Searching for the best lower bound from a fixed number of operators: 6 electrons in 5 orbitals of 1,4-dioxane

1,4-dioxane (C₄H₈O₂, SMILES C1COCCO1, with its heavy atoms numbered from the left). Bond lengths in Å: C4–C5 1.53; C4–H11 1.09. We keep 6 electrons in 5 delocalized RHF/6-31G orbitals, named by their main parts, and freeze the other 42. Filled in the mean field: 1 = σ(C4–C5) + σ(C4–H11), 2 = sp(O3), 3 = sp(O3) + σ(C4–C5) − σ(C4–H11). Empty: 4 = σ*(C4–C5), 5 = σ*(C4–H11).

Let a_p and b_p remove an up and a down electron from orbital p, and E_pq = a_p†a_q + b_p†b_q. Then H = Σ h_pq E_pq + ½ Σ (pq|rs) (E_pq E_rs − δ_qr E_ps) is defined by these rounded integrals, with h_pq = h_qp and (pq|rs) = (qp|rs) = (rs|pq). Any others are set to zero. That can drop small repulsion integrals, apart from their mean field, which we add to h. With that and the rounding, this H is only a model of the active space. Energies are in millihartree.
h11 = −2874, h22 = −2733, h33 = −2599, h44 = −1837, h55 = −1845, h12 = −5, h13 = 30, h14 = −241, h15 = −152, h23 = 9, h24 = 38, h25 = −33, h34 = −98, h35 = 174, h45 = −5
(11|11) = 607, (11|22) = 288, (11|33) = 501, (11|44) = 559, (11|55) = 502, (22|22) = 786, (22|33) = 342, (22|44) = 287, (22|55) = 294, (33|33) = 506, (33|44) = 456, (33|55) = 528, (44|44) = 610, (44|55) = 418, (55|55) = 637
(12|12) = 17, (13|13) = 124, (14|14) = 105, (15|15) = 61, (23|23) = 70, (24|24) = 11, (25|25) = 10, (34|34) = 63, (35|35) = 110, (45|45) = 23
(11|12) = −35, (11|13) = 18, (11|14) = 60, (11|15) = 59, (11|23) = −74, (11|24) = −11, (11|25) = 16, (11|34) = −10, (11|35) = −37, (11|45) = 20, (22|12) = 40, (22|13) = 8, (22|14) = 31, (22|15) = 12, (22|23) = 152, (22|24) = 13, (22|25) = −20, (22|34) = 34, (22|35) = −41, (22|45) = −11, (33|13) = −43, (33|14) = 42, (33|15) = 15, (33|23) = −49, (33|24) = −14, (33|25) = 10, (33|34) = 26, (33|35) = −17, (44|12) = −51, (44|13) = 88, (44|14) = 17, (44|15) = 61, (44|23) = −69, (44|25) = 26, (44|34) = −27, (44|35) = −73, (55|12) = 9, (55|13) = −114, (55|14) = 83, (55|23) = −64, (55|24) = −27, (55|34) = 56, (55|35) = 15, (55|45) = 15
(12|13) = −36, (12|23) = 21, (12|34) = 11, (12|35) = 11, (13|14) = −35, (13|15) = 14, (13|24) = 9, (13|25) = 10, (13|34) = −35, (13|35) = −39, (13|45) = −19, (14|15) = 29, (14|24) = −25, (14|25) = 8, (14|34) = 59, (14|35) = −30, (14|45) = 11, (15|25) = 12, (15|35) = −64, (23|24) = 11, (23|25) = −14, (24|34) = −21, (24|35) = 9, (25|35) = −25, (34|35) = −17, (34|45) = −11, (35|45) = 22

E₀ is the lowest energy of this finite-basis H for 6 electrons with total spin 0. ⟨H⟩ is linear in the moments γ_pq = ⟨E_pq⟩ and Γ(pq|rs) = ⟨E_pq E_rs⟩ − δ_qr γ_ps, the spin-free one- and two-electron reduced density matrices (RDMs). As H is real, we can take the state to be real, with γ_pq = γ_qp and Γ(pq|rs) = Γ(rs|pq) = Γ(qp|sr). Minimizing ⟨H⟩ over all values of the moments that meet a chosen set of necessary conditions is a semidefinite program, and gives a lower bound (the variational 2-RDM method, or bootstrap).

Our operators are the excitations E_pq, the triplet excitations M_pq = √6 b_p†a_q, the singlet pairs S_pq = b_q a_p + b_p a_q, the triplet pairs T_pq = √6 a_q a_p, the hole pairs S† and T†, and c_p = √2 a_p and c†. The square roots only clear fractions. Averaging a state over all directions of its spin leaves γ and Γ unchanged, so we always do so, for trial states too. Then γ and Γ determine the averages of our operators' products. Normal ordering gives
⟨E_pq†E_rs⟩ = δ_pr γ_qs + Γ(qp|rs)
⟨S_pq†S_rs⟩ = Γ(pr|qs) + Γ(ps|qr)
For holes, add 2δ_pq w_rs + 2δ_rs w_pq − δ_ps w_rq − δ_rq w_ps to each Γ(pq|rs), where w = δ − γ.

The N-representability conditions that we impose are:
- Sum rules, two for the number of electrons and one for the total spin: Σ γ_pp = 6, Σ_r Γ(pq|rr) = 5γ_pq and Σ_r Γ(pr|rq) = −γ_pq.
- Box bounds: 0 ≤ γ_pp ≤ 2, 0 ≤ Γ(pp|qq) ≤ 4, and any other γ is within ±1 and Γ within ±2.
- ⟨A†A⟩ ≥ 0 for each single operator A above.
- The square O†O has ⟨O†O⟩ ≥ 0 for every real combination O of the operators in a chosen basis, so that their moment matrix ⟨A†B⟩ is positive semidefinite. It has a block for each type of operator, and the constant 1 counts as type E. Complete blocks give the P (S, T), Q (S†, T†) and G (E, M) conditions.

This H is small enough to diagonalize, so we do that first. To make a trial state, we take the main kets of the exact lowest state, and optimize and round their amplitudes. This trial state, which we don't normalize, gives an upper bound. In its kets, pq creates the singlet pair a_p†b_q† + a_q†b_p†, and pp creates a_p†b_p†.
ψ = 500|11 22 33⟩ − 34|11 22 55⟩ − 26|22 33 44⟩ − 19|11 22 44⟩ − 19|13 22 55⟩ + 18|13 22 44⟩ − 14|22 33 55⟩ − 7|11 23 55⟩ − 7|12 33 44⟩ − 7|22 33 45⟩ − 6|11 23 44⟩ + 5|11 22 45⟩ + 5|14 22 35⟩ + 4|22 44 55⟩ − 3|11 33 44⟩ + 3|12 33 55⟩ − 2|11 24 35⟩ − 2|13 22 45⟩ − 2|14 25 33⟩
Its energy is U ≈ −10441.792, and its correlation energy, counted from its first ket, is 31. The orbitals hold 1.99, 2.00, 1.98, 0.02 and 0.02 electrons, each rounded separately. By the gap we mean U minus the lower bound, and by a gain or loss a rise or fall of the lower bound. We also solve with complete blocks beforehand, and use that bound and E₀ to judge our progress and decide when to stop.

We start with the operators that come nearest to annihilating ψ, those whose ⟨A†A⟩ in ψ is under 0.7 times its average over all states with this number and spin:
Block E: all but the constant, E11, E22, E33, E41, E42, E43, E51, E52 and E53
Block M: all but M41, M42, M43, M51, M52 and M53
Block S: all but S11, S12, S13, S22, S23 and S33
Block S†: all but S44†, S45† and S55†
Block T: all but T12, T13 and T23
Block T†: all but T45†
Block c: c4, c5
Block c†: c1†, c2†, c3†
The bound is then −12333.

We may add 11 operators, and want the smallest gap. We first choose them greedily. At each step we look for single operators or small groups that would rule out the current minimizer, and shortlist them, mainly by cheap estimates that use ψ. We try each candidate by solving again, and keep the one that raises the bound most per operator. Those that we show or work through are picked afterwards: the winner, and a sample that favours large gains and violations. Choices are made before rounding, and ties or very near ties are broken arbitrarily. Gains, losses and computed bounds follow from the rounded gaps, so a very small gain or loss shows as zero. Moments, matrix entries, weights and other diagnostics are each rounded from unrounded values, so they can disagree in the last digits, or show as zero when small. Numbers are computed in floating point unless they are called proved. Proved bounds are rounded outwards, and the windows between them come from the printed numbers, as do percentages. By the minimizer we mean the optimal moments, taken near their analytic centre if they aren't unique.

In tables, O combines the new operators, and perhaps some already in the basis, so that its square has a negative average at the minimizer.

Steps 1 to 4, showing only what we keep:
step | gap | add | O | ⟨O†O⟩ | in ψ | gain
1 | 1891 | E41 | E14 + E15 + E41 | −6.0 | 1.7 | 782
2 | 1109 | S55† | S12† + S22† + S55† | −12 | 3.9 | 744
3 | 365 | M43 | M24 − M34 + M43 | −18 | 5.4 | 287
4 | 77.6 | E42 | E24 + 0.6 E42 | −1.7 | 0.70 | 41.8

The dual solution is a certificate: it writes ⟨H⟩ as the bound plus nonnegative terms, such as weighted squares. A term's slack is its value in ψ, so the slacks add up to the gap and show where the bound, or ψ, falls short. In a tight certificate, an operator's square can therefore have a large weight only if the operator nearly annihilates ψ. A certificate's split into squares isn't unique, so squares that we quote in different places can come from different splits. If a square averages to −v at the minimizer, forcing it up to zero should raise the bound by about kv²/2, where k is its stiffness. A new operator often gains more than that, since it allows other squares too. One extra solve gives the stiffness of every square: 1/k = gᵀ(∇²Φ)⁻¹g, where g is the gradient of that average with respect to the independent moments, and Φ = −μ Σ log det is the interior-point solver's barrier, summed over the blocks and scalar inequalities, at the central path's point with μ = gap/200.

Step 5. The gap is 35.8. We try 26 candidates, and show 6.
Slack in each block or other part of the certificate, leaving out any that rounds to zero: E 21.1, M 9.8, S 0.3, S† 4.5, T† 0.1.
The off-diagonal moments that lower the minimizer's energy most, relative to ψ, are Γ(35|35) = −0.24 (−0.13 in ψ; coefficient 110 in ⟨H⟩, counting every term with this moment), Γ(14|14) = −0.20 (−0.10 in ψ; coefficient 105 in ⟨H⟩) and Γ(14|35) = 0.21 (0.05 in ψ; coefficient −60 in ⟨H⟩).
add | lowest eigenvector of the enlarged matrix | eigenvalue −v | eigenvector's square in ψ | k | kv²/2 | gain
E53 | 0.6 E35 − 0.5 E14 − 0.4 E34 + 0.2 E53 + … | −0.073 | 0.057 | 2800 | 7.5 | 11.2
M41 | 0.6 M35 + 0.5 M15 + 0.4 M14 − 0.2 M41 + … | −0.27 | 0.18 | 86 | 3.1 | 15.6
M51 | 0.8 M14 + 0.4 M15 + 0.4 M34 − 0.1 M51 + … | −0.077 | 0.11 | 730 | 2.2 | 3.8
M53 | 0.7 M14 + 0.5 M35 − 0.4 M34 − 0.2 M53 + … | −0.26 | 0.19 | 44 | 1.5 | 4.5
S11 | 0.7 S44 + 0.6 S45 + 0.4 S55 + 0.1 S11 + … | −0.085 | 0.043 | 860 | 3.1 | 5.3
S11, S13 | 0.8 S45 + 0.6 S44 + 0.2 S13 + 0.1 S11 + … | −0.16 | 0.094 | 310 | 4.0 | 11.1
We keep M41. To see why M14 and M41 go together, note that M14|22 33 44⟩ = −M41|11 22 33⟩. These kets have amplitudes −26 and 500 in ψ, so they cancel in M14 − 0.052 M41. Its square averages to 0.010 in ψ, against 0.026 for M14 alone.

Step 6. The gap is 20.21. We try 23 candidates, and show 8.
Slack by part: E 9.3, M 7.2, S 0.3, S† 3.0, T† 0.4.
(a) The minimizer has Γ(14|35) = 0.19 (0.05 in ψ; coefficient −60 in ⟨H⟩). For A = E14, B = E35, C = E41 and D = E53,
⟨A†A⟩ = γ44 + Γ(14|41) = 0.021
⟨A†B⟩ = Γ(14|53) = −0.010, ⟨B†B⟩ = γ55 + Γ(35|53) = 0.030
⟨A†C⟩ = Γ(14|14) = −0.14, ⟨B†C⟩ = Γ(14|35) = 0.19, ⟨C†C⟩ = γ11 + Γ(14|41) = 1.97
⟨A†D⟩ = Γ(14|35) = 0.19, ⟨B†D⟩ = Γ(35|35) = −0.21, ⟨C†D⟩ = Γ(14|53) = −0.01, ⟨D†D⟩ = γ33 + Γ(35|53) = 1.96
So O = A − B + 0.2C − 0.2D has ⟨O†O⟩ = −0.063, against 0.065 in ψ.
Adding E53 would give the enlarged matrix the lowest eigenvalue −0.052, whose eigenvector's square has stiffness 4900, which suggests a gain of 6.6. It gains 7.90.
(b) The minimizer has Γ(24|24) = −0.05 (−0.01 in ψ; coefficient 11 in ⟨H⟩). For A = S22†, B = S11† and C = S44†,
⟨A†A⟩ = 4 − 4γ22 + 2Γ(22|22) = 0.0005
⟨A†B⟩ = 2Γ(12|12) = 0.002, ⟨B†B⟩ = 4 − 4γ11 + 2Γ(11|11) = 0.04
⟨A†C⟩ = 2Γ(24|24) = −0.100, ⟨B†C⟩ = 2Γ(14|14) = −0.28, ⟨C†C⟩ = 4 − 4γ44 + 2Γ(44|44) = 3.94
So O = A + 0.2B + 0.04C has ⟨O†O⟩ = −0.0033, against 0.0024 in ψ.
Adding S44† would give eigenvalue −0.026 and stiffness 2700, so we expect 0.91. It gains 1.48.
Gains from other candidates: E43, E51 and E53 → 14.56; E51 → 3.15; M42 → 0.76; M53 → 1.43; S11, S23 and S33 → 2.38; S33 → 1.04.
We keep E53. Note that E35|11 22 55⟩ = E53|11 22 33⟩. These kets have amplitudes −34 and 500 in ψ, so they cancel in E35 + 0.068 E53. Its square averages to 0.0047 in ψ, against 0.014 for E35 alone.

Step 7. The gap is 12.31. We try 18 candidates, and show 9.
Terms with most slack, taking at most one from each block: the square of E35 − 0.84 E15 − 0.71 E14 + 0.35 E24 + … with weight 106 has 3.1; the square of M34 − 0.69 M24 + 0.68 M14 − 0.54 M35 + … with weight 67 has 2.1.
(a) The minimizer has Γ(45|45) = −0.009 (0.003 in ψ; coefficient 23 in ⟨H⟩), Γ(15|15) = −0.14 (−0.06 in ψ; coefficient 61 in ⟨H⟩), Γ(14|14) = −0.14 (−0.10 in ψ; coefficient 105 in ⟨H⟩), Γ(11|11) = 1.97, Γ(44|44) = 0.019 and Γ(55|55) = 0.017. For O = S44 + S55 + 0.1 S11,
⟨O†O⟩ = 2Γ(44|44) + 2Γ(55|55) + 0.02Γ(11|11) + 4Γ(45|45) + 0.4Γ(14|14) + 0.4Γ(15|15) = 0.038 + 0.034 + 0.039 − 0.036 − 0.056 − 0.056 = −0.037, against 0.052 in ψ.
Adding S11 would give eigenvalue −0.034 and stiffness 1700, so we expect 1.0. It gains 1.51.
(b) The minimizer has Γ(14|15) = −0.11 (−0.03 in ψ; coefficient 58 in ⟨H⟩) and Γ(15|15) = −0.14 (−0.06 in ψ; coefficient 61 in ⟨H⟩). For A = E15, B = E14, C = E41 and D = E51,
⟨A†A⟩ = γ55 + Γ(15|51) = 0.012
⟨A†B⟩ = γ45 + Γ(14|51) = 0.0080, ⟨B†B⟩ = γ44 + Γ(14|41) = 0.018
⟨A†C⟩ = Γ(14|15) = −0.106, ⟨B†C⟩ = Γ(14|14) = −0.143, ⟨C†C⟩ = γ11 + Γ(14|41) = 1.97
⟨A†D⟩ = Γ(15|15) = −0.144, ⟨B†D⟩ = Γ(14|15) = −0.106, ⟨C†D⟩ = Γ(14|51) = 0.01, ⟨D†D⟩ = γ11 + Γ(15|51) = 1.97
So O = A + 0.7B + 0.1C + 0.1D has ⟨O†O⟩ = −0.013, against 0.021 in ψ.
Adding E51 would give eigenvalue −0.017 and stiffness 13000, so we expect 1.9. It gains 3.01.
Gains from other candidates: E43 → 2.50; M42 → 0.95; M51 → 1.80; M52 → 0.15; S33 → 1.10; S44† → 2.05; S45† → 0.69.
We keep E51.

Step 8. The gap is 9.30. We try 18 candidates, and show 7.
Slack by part: E 3.7, M 4.2, S† 1.2, T† 0.2.
Off the diagonal, the energy is lowered most by Γ(14|14) = −0.16 (−0.10 in ψ; coefficient 105 in ⟨H⟩), Γ(34|34) = −0.14 (−0.08 in ψ; coefficient 63 in ⟨H⟩), Γ(35|35) = −0.169 (−0.134 in ψ; coefficient 110 in ⟨H⟩) and Γ(15|15) = −0.11 (−0.06 in ψ; coefficient 61 in ⟨H⟩).
The minimizer has Γ(34|35) = 0.09 (0.02 in ψ; coefficient −34 in ⟨H⟩) and Γ(35|35) = −0.169 (−0.134 in ψ; coefficient 110 in ⟨H⟩). For A = S33†, B = S45† and C = S55†,
⟨A†A⟩ = 4 − 4γ33 + 2Γ(33|33) = 0.035
⟨A†B⟩ = 2Γ(34|35) = 0.179, ⟨B†B⟩ = 2 − γ44 − γ55 + Γ(44|55) + Γ(45|54) = 1.97
⟨A†C⟩ = 2Γ(35|35) = −0.338, ⟨B†C⟩ = −2γ45 + 2Γ(45|55) = 0.01, ⟨C†C⟩ = 4 − 4γ55 + 2Γ(55|55) = 3.94
So O = A − 0.1B + 0.1C has ⟨O†O⟩ = −0.010, against 0.022 in ψ.
Adding S45† would give eigenvalue −0.015 and stiffness 2400, so we expect 0.27. It gains 0.53.
Other candidates:
add | eigenvector | −v | in ψ | k | kv²/2 | gain
E43 | 0.7 E34 − 0.5 E35 − 0.3 E24 + 0.09 E43 + … | −0.016 | 0.0081 | 22000 | 2.8 | 3.65
M53 | 0.7 M35 − 0.6 M34 − 0.3 M25 − 0.1 M53 + … | −0.043 | 0.027 | 1200 | 1.1 | 1.72
S11, S23, S33 | 0.7 S55 + 0.6 S44 + 0.1 S33 − 0.1 S45 + … | −0.078 | 0.014 | 740 | 2.3 | 2.57
S11, S33 | 0.7 S55 + 0.6 S44 + 0.1 S33 + 0.09 S11 + … | −0.065 | 0.013 | 820 | 1.7 | 1.94
S33 | 0.8 S55 + 0.5 S44 − 0.3 S45 + 0.1 S33 + … | −0.037 | 0.017 | 1700 | 1.2 | 1.31
S44† | 0.7 S33† + 0.6 S11† − 0.3 S23† + 0.1 S44† + … | −0.040 | 0.015 | 2200 | 1.8 | 2.36
We keep E43. Note that E34|11 22 44⟩ = E43|11 22 33⟩. These kets have amplitudes −19 and 500 in ψ, so they cancel in E34 + 0.038 E43. Its square averages to 0.0032 in ψ, against 0.0061 for E34 alone.

Steps 9 to 11, showing only what we keep:
step | gap | add | O | ⟨O†O⟩ | in ψ | gain
9 | 5.65 | S44† | S11† + 0.9 S33† + 0.1 S44† + 0.1 S55† | −0.054 | 0.0015 | 1.49
10 | 4.16 | M53 | M14 − M35 + 0.9 M34 − 0.1 M41 − 0.1 M43 + 0.1 M53 | −0.066 | 0.020 | 1.02
11 | 3.14 | M51 | M15 + 0.7 M14 − 0.07 M41 − 0.06 M51 + 0.04 M53 | −0.020 | 0.0066 | 0.56

With 11 operators added, the bound is −10444.371 and the gap is 2.579.

Later choices can make earlier ones redundant, so we next try swaps. We take out each of the added operators in turn, try up to 20 likely others in its place, and list the best of them. For up to seven rounds we make the best swap, unless it gains very little. After the first round, a table may show only the best swap and a random sample of the others.

Swap 1. The gap is 2.579.
Slack by part: E 1.46, M 0.73, S† 0.28, T† 0.11.
Terms with most slack: the square of E23 + 0.5 E15 − 0.41 E34 + 0.33 E54 + … with weight 120 has 0.6; the square of M21 − 0.87 M13 − 0.49 M44 − 0.48 M31 + … with weight 43 has 0.36.
take out | gap without it | put in | gap then
E41 | 9.23 | E52 | 8.44
E42 | 3.20 | E52 | 2.784
E43 | 5.02 | E52 | 4.62
E51 | 4.92 | S33 | 4.58
E53 | 8.98 | M52 | 8.46
M41 | 3.82 | S45† | 3.20
M43 | 2.827 | E52 | 2.448
M51 | 3.14 | S11 | 2.708
M53 | 3.69 | S45† | 3.06
S44† | 4.65 | S33 | 4.08
S55† | 24.57 | M52 | 4.21
We swap M43 for E52.

Swap 2. The gap is 2.448.
take out | gap without it | put in | gap then
E41 | 8.78 | S33 | 8.03
E42 | 3.00 | S33 | 2.751
E43 | 5.70 | M43 | 4.62
E51 | 4.85 | S11 | 4.45
E52 | 2.827 | M43 | 2.579
E53 | 9.88 | S45† | 8.44
M41 | 3.65 | S45† | 3.15
M51 | 3.23 | M43 | 2.786
M53 | 3.77 | S45† | 3.21
S44† | 7.41 | M43 | 4.36
S55† | 4.63 | S33 | 3.86
These swaps would gain very little, if anything, so we stop.

A greedy search favours the blocks that it has already opened. So for each block that lacks more than 5 operators at the start, we also try filling it first, and using the others only once it stops gaining. In both stages we undo any last steps that gain little per operator. These are the operators picked, with the gap after each:
Block E first: E41 → 1109; E53 → 454; E43 → 246.0; E51 → 73.3; E42 → 49.3; E52 → 28.38; S55† → 15.37; S44† → 4.48; S45† → 3.34; S11 and S33 → 2.922.
Block M first: M41 → 1245; M53 → 616; M43 → 274.2; M51 → 73.6; M42 → 49.9; M52 → 29.62; E53 → 16.69; E41 → 9.27; E51 → 6.39; S44† and S55† → 4.63.
Block S first: S13 → 1407; S11 → 971; S33 → 570; S23 → 384; S12 → 236.9; S22 → 195.1; T45† → 30.8; E53 → 18.51; E41 → 10.24; E51 → 6.83; E43 → 4.81.
We also try a beam search, with a tighter shortlist. It extends each basis by only its most promising candidates, and keeps the best four such bases of each size, counting those with equal gaps as one. It ends with the same operators as the greedy search.

We can also work downwards, by completing blocks and then repeatedly dropping the new operators that the certificate needs least, until few enough are left:
blocks completed | new operators | gap with them all | left after pruning | gap
all | 34 | 0.967 | E41, E42, E43, E51, E53, M41, M51, M53, S11, S44†, S55† | 2.617

The best choice that we kept is E41, E42, E43, E51, E52, E53, M41, M51, M53, S44† and S55†, with a gap of 2.448 against the greedy 2.579. It has 10 operators in common with the greedy choice.

Completing every block, which gives all of P, Q and G, would leave a gap of 0.967. Adding the T1 and T2 conditions as well, ⟨O†O + OO†⟩ ≥ 0 for every cubic O, would leave 0.141.

The sum-of-squares certificate for the conditions that we chose, rounded to rational numbers and verified in exact arithmetic, proves E₀ ≥ −10444.241. These are some of its main squares:
weight | operator | slack
308 | E35 − 0.56 E15 − 0.13 E14 − 0.12 E44 + … | 0.09
270 | E14 + 0.54 E34 − 0.25 E24 − 0.15 E31 + … | 0.13
182 | S13† + 0.51 S11† − 0.31 S12† − 0.2 S25† + … | 0.02
176 | E13 − 0.61 E55 + 0.57 E44 − 0.42 E21 + … | 0.41
92 | S33† + 0.64 S11† + 0.32 S24† + 0.29 S25† + … | 0.09
31 | M15 − 0.76 M35 + 0.37 M14 − 0.19 M11 + … | 0.13
Since E35 takes an electron from the nearly empty σ*(C4–H11), it nearly annihilates ψ, and its square averages to only 0.014 there.

With the trial state, we have proved −10444.241 ≤ E₀ ≤ −10441.792, a window of 2.449, or 7.9% of ψ's correlation energy. Our earlier diagonalization gave E₀ ≈ −10441.934, so the lower bound is off by 2.307 and the upper by 0.142.